Bottom of the lowest band, from local energies, in a body-centred tetragonal lattice with space group I422

A particle in the infinite continuum has H = −∇² + V, where

V = −1.5 C₁ + 1.5 C₂
C₁ = cos x cos z + cos y cos z
C₂ = sin 2x sin y sin z − sin x sin 2y sin z

The coordinates are the phases bᵢ·r of the conventional cell's reciprocal basis, so ∇² = ∂x² + ∂y² + 0.75∂z², with energies in units of ħ²b₁²/2m. Reciprocal vectors G = (h, j, l) have integer entries with h + j + l even, and |G|² = h² + j² + 0.75l². Bound the least energy E₀, which is measured from V's mean.

Bounds are rounded outwards (lower ones down, upper ones up). Percentages come from the printed numbers.

Term by term V ≥ −(1.5×2 + 1.5×2) = −6, and subdividing the cell proves V ≥ v = −3.01. To improve on E₀ ≥ −3.01, write H = (∇ + ∇S)†·(∇ + ∇S) + ε, with S real and periodic. Here ε = V + ∇²S − |∇S|² is the local energy of exp(−S). The first term is nonnegative and annihilates exp(−S), so min ε ≤ E₀ ≤ max ε (Barta).

Build S from C₁ and C₂. Each symmetrized wave C below has −∇²C = tC, so its coefficient in ∇Cᵢ·∇Cⱼ is that in CᵢCⱼ times (tᵢ + tⱼ − t)/2.

wave | t | size at most
C₁ | 1.75 | 2
C₂ | 5.75 | 2
C₃ = cos x cos y | 2 | 1
C₄ = cos 2z | 3 | 1
C₅ = cos 2x + cos 2y | 4 | 2
C₆ = cos x cos y cos 2z | 5 | 1
C₇ = cos 2x cos 2z + cos 2y cos 2z | 7 | 2
C₈ = cos 3x cos y + cos x cos 3y | 10 | 2
C₉ = cos 3x cos y cos 2z + cos x cos 3y cos 2z | 13 | 2
C₁₀ = sin 3x sin y sin 2z − sin x sin 3y sin 2z | 13 | 2
C₁₁ = cos 4x + cos 4y | 16 | 2
C₁₂ = cos 3x cos 3y | 18 | 1
C₁₃ = cos 4x cos 2z + cos 4y cos 2z | 19 | 2
C₁₄ = cos 4x cos 2y + cos 2x cos 4y | 20 | 2
C₁₅ = cos 3x cos 3y cos 2z | 21 | 1
C₁₆ = cos 4x cos 2y cos 2z + cos 2x cos 4y cos 2z | 23 | 2

C₁² = 1/2 + C₃ + (1/2) C₄ + (1/4) C₅ + C₆ + (1/4) C₇, so |∇C₁|² = 7/8 + (3/4) C₃ + (1/8) C₄ − (1/16) C₅ − (3/4) C₆ − (7/16) C₇
C₁C₂ = (1/4) C₁₀, so ∇C₁·∇C₂ = −(11/16) C₁₀
C₂² = 1/4 − (1/4) C₃ − (1/4) C₄ − (1/8) C₅ + (1/4) C₆ + (1/8) C₇ + (1/4) C₈ − (1/4) C₉ − (1/8) C₁₁ − (1/4) C₁₂ + (1/8) C₁₃ + (1/8) C₁₄ + (1/4) C₁₅ − (1/8) C₁₆, so |∇C₂|² = 23/16 − (19/16) C₃ − (17/16) C₄ − (15/32) C₅ + (13/16) C₆ + (9/32) C₇ + (3/16) C₈ + (3/16) C₉ + (9/32) C₁₁ + (13/16) C₁₂ − (15/32) C₁₃ − (17/32) C₁₄ − (19/16) C₁₅ + (23/32) C₁₆

For S = s₁C₁ + s₂C₂, ε has mean −0.875 s₁² − 1.4375 s₂², and its terms include C₁ times −1.5 − 1.75 s₁ and C₂ times 1.5 − 5.75 s₂.

The coefficients −6/7 and 6/23 would make ∇²S cancel V. Tuned for a term-by-term estimate, S = −0.43 C₁ + 0.26 C₂ gives
ε = −0.2589625 − 0.7475 C₁ + 0.005 C₂ − 0.0584 C₃ + 0.0487125 C₄ + 0.04324375 C₅ + 0.08375 C₆ + 0.06188125 C₇ − 0.012675 C₈ − 0.012675 C₉ − 0.153725 C₁₀ − 0.0190125 C₁₁ − 0.054925 C₁₂ + 0.0316875 C₁₃ + 0.0359125 C₁₄ + 0.080275 C₁₅ − 0.0485875 C₁₆.
The waves add up to at most 2.6699 in size, so E₀ ≥ −2.929.

Tuned for the true minimum, S = −0.55 C₁ + 0.19 C₂ gives
ε = −0.31658125 − 0.5375 C₁ + 0.4075 C₂ − 0.18400625 C₃ + 0.00054375 C₄ + 0.035828125 C₅ + 0.19754375 C₆ + 0.122190625 C₇ − 0.00676875 C₈ − 0.00676875 C₉ − 0.1436875 C₁₀ − 0.010153125 C₁₁ − 0.02933125 C₁₂ + 0.016921875 C₁₃ + 0.019178125 C₁₄ + 0.04286875 C₁₅ − 0.025946875 C₁₆.
Subdivision proves −1.226 ≤ ε ≤ 1.08 everywhere.

Since min ε is concave in S, it can be maximized numerically, and then proved by subdivision. The listed waves join S in order of their terms' sizes in the last ε above. The shortfall is measured from the upper end of −0.7254 ≤ E₀ ≤ −0.7253, which Ritz's method and a Schur complement give in 524 fully symmetric functions (the ground state is positive, so it has that symmetry).

waves in S | rounded coefficients of C₁, C₂ | E₀ ≥ | relative shortfall | time
C₁ and C₂ | −0.55, 0.20 | −1.226 | 69% | 84 ms
+ C₇, C₁₀ | −0.69, 0.22 | −1.010 | 39% | 0.5 s
+ C₃, C₅, C₆ | −0.72, 0.20 | −0.854 | 18% | 0.5 s
+ C₁₂, C₁₃, C₁₄, C₁₅, C₁₆ | −0.73, 0.21 | −0.834 | 15% | 0.8 s
+ C₄, C₈, C₉, C₁₁ | −0.73, 0.22 | −0.821 | 13% | 0.7 s
+ 16 more from the previous row's ε | −0.77, 0.22 | −0.773 | 6.6% | 1.1 s

Add one wave to C₁ and C₂ and optimize again, for six of the 14 others. C₃ with a rounded coefficient of −0.10 gives E₀ ≥ −1.037 (removing 38% of the shortfall), C₅ with −0.015 gives −1.112 (23%), C₆ with 0.066 gives −1.022 (41%), C₇ with 0.030 gives −1.010 (43%) and C₁₆ with 0.0050 gives −1.154 (14%). C₁₀ removes little or nothing.

Second-order perturbation theory gives −1.5²×(1/2)/1.75 − 1.5²×(1/4)/5.75 ≈ −0.7407, which is provably too low, by about 2.1% of |E₀|.